Pairing of 10 active protons in the orbits above ¹³²Sn: quasi-spin bounds

Above a frozen core, the model keeps five levels (g7/2, d5/2, d3/2, h11/2, s1/2) at ε = 0, 1, 2.4, 2.8, 3 MeV, with room for Ω = 4, 3, 2, 6, 1 time-reversed pairs. All 10 protons are paired (seniority 0). With p_j pairs in level j, and S₊ = Σ S_j₊ creating a pair in any state,
H = 2 p₂ + 4.8 p₃ + 5.6 p₄ + 6 p₅ − G S₊S₋, G = 0.3 MeV.
Bound the lowest energy E in this sector.

Bounds are rounded outwards (lower ones down, upper ones up), and the terms that go into them to the safe side. Gaps come from the printed numbers, unless stated otherwise.

The levels are quasi-spins 2, 3/2, 1, 3, 1/2, with S_j₊S_j₋ = p_j(Ω_j − p_j + 1). The Fermi sea p = (4, 1, 0, 0, 0) gives E ≤ 2 − 0.3·(4·1 + 1·3) = −0.1. The total quasi-spin is ≤ 8, so its Casimir gives S₊S₋ ≤ 5·12 = 60 and E ≥ 2 − 0.3·60 = −16. The state φ that attains 60 fills each level to 5/16, and has energy (5/16)·55.2 − 18 ≤ −0.75.

Schur complement. The state φ draws 5 of 16 places without replacement, so its energy variance is (5·11/15)·[282.24/16 − (55.2/16)²] ≤ 21.038. Orthogonal to φ the quasi-spin is ≤ 7, so S₊S₋ ≤ 4·11 and H ≥ 2 − 0.3·44 = −11.2. The lower root of (−0.75 − E)(−11.2 − E) = 21.038 gives E ≥ −12.93.

Cauchy–Schwarz. With weights w = 0.31, 0.22, 0.12, 0.3, 0.05 of sum 1, S₊S₋ ≤ Σ S_j₊S_j₋/w_j, so H ≥ Σ f_j(p_j) with convex f_j:
f₁ = −(0.3/0.31) p(5 − p), increments −3.87, −1.94, 0, 1.94
f₂ = 2 p − (0.3/0.22) p(4 − p), increments −2.09, 0.64, 3.36
f₃ = 4.8 p − (0.3/0.12) p(3 − p), increments −0.20, 4.80
f₄ = 5.6 p − (0.3/0.3) p(7 − p), increments −0.40, 1.60, 3.60, 5.60, 7.60, 9.60
f₅ = 6 p − (0.3/0.05) p(2 − p), increments 0
The 5 smallest increments end at −0.20 (next: 0) and give p = (2, 1, 1, 1, 0), so E ≥ −5.807 − 2.091 − 0.2 − 0.4 + 0 ≥ −8.50.

Barta. No off-diagonal element of H is positive, so E is at least the least local energy Hψ/ψ of any ψ > 0. With the amplitude Π x_j^p_j on each placement of the 5 pairs, Hψ/ψ = Σ 2ε_j p_j − G[5 + (Σ p_j/x_j)(Σ (Ω_j − p_j) x_j)]. For x = 1, 0.557, 0.352, 0.318, 0.303, the five lowest of the 71 fillings p and the highest are
(0, 3, 2, 0, 0): 15.6 − 0.3·(5 + 11.068·6.211) ≥ −6.53
(0, 0, 2, 3, 0): 26.4 − 0.3·(5 + 15.116·6.928) ≥ −6.52
(0, 0, 2, 2, 1): 26.8 − 0.3·(5 + 15.2715·6.943) ≥ −6.51
(0, 0, 1, 4, 0): 27.2 − 0.3·(5 + 15.42·6.962) ≥ −6.51
(4, 1, 0, 0, 0): 2 − 0.3·(5 + 5.796·4.029) ≥ −6.51
(2, 0, 0, 2, 1): 17.2 − 0.3·(5 + 11.59·5.647) ≥ −3.94
So E ≥ −6.53.

Two-level pieces. Write H as a sum of four pieces, each with one step of the spectrum and a share of G, so that E is at least the sum of their minima. With q pairs above level k, a piece is tridiagonal in q, for two quasi-spins that Perron–Frobenius makes maximal.
k | piece | quasi-spins | q | lowest ≥
1 | 2 q − 0.111 S₊S₋ | 2, 6 | 1 to 5 | −0.967
2 | 2.8 q − 0.153 S₊S₋ | 7/2, 9/2 | 0 to 5 | −4.195
3 | 0.8 q − 0.033 S₊S₋ | 9/2, 7/2 | 0 to 5 | −1.109
4 | 0.4 q − 0.003 S₊S₋ | 15/2, 1/2 | 0 to 1 | −0.167
Piece 1 has diagonal (0.224, 0.892, 2.004, 3.56, 5.56) and off-diagonal −0.111·(√88, √180, √216, √160). Shifted by 0.967, its pivots are 1.19, 0.949, 0.633, 0.324, 0.43 > 0.
Piece 2 has diagonal (−2.295, −1.025, 0.857, 3.351, 6.457, 10.175) and off-diagonal −0.153·(√135, 16, √315, √288, √175). Shifted by 4.195, its pivots are 1.90, 1.51, 1.07, 0.685, 0.806, 9.3 > 0.
Piece 4 has diagonal (−0.165, 0.253) and off-diagonal −0.003·(√55). Shifted by 0.167, its pivots are 0.00200, 0.17 > 0.
Summing all four, E ≥ −6.44.

The projected BCS state (S₁₊ + 0.6 S₂₊ + 0.32 S₃₊ + 0.28 S₄₊ + 0.26 S₅₊)⁵|0⟩/5! has a squared norm of about 12.2, the t⁵ coefficient of (1 + t)⁴ (1 + 0.36 t)³ (1 + 0.1024 t)² (1 + 0.0784 t)⁶ (1 + 0.0676 t). It has ⟨p⟩ ≈ 2.70, 1.21, 0.296, 0.696, 0.101 and, from unrounded values, Σ 2ε_j⟨p_j⟩ ≤ 8.3364 and ⟨S₊S₋⟩ ≥ 45.3766, so E ≤ 8.3364 − 0.3·45.3766 ≤ −5.276. Barta's least and greatest local energies Hψ/ψ for a converged ψ > 0 (71 components, 20 ms) give −5.294 ≤ E ≤ −5.293, with ⟨p⟩ ≈ 2.72, 1.20, 0.293, 0.687, 0.102. That upper bound is a gain of 5.193 MeV on the sea, of which this projected state misses 0.33%.

The column G = 0.3 gives the gap from each lower bound above to −5.293, as a share of that gain. The other two use their own gains, and retuned, unrounded bounds.
method | G = 0.075 | G = 0.3 | G = 1.2 | time
Casimir | 2259% | 206% | 29% | <1 ms
Schur | 2356% | 147% | 3.8% | <1 ms
Cauchy–Schwarz | 334% | 62% | 33% | 60 ms
Barta | 223% | 24% | 0.79% | 40 ms
two-level pieces | 370% | 22% | 0.69% | 60 ms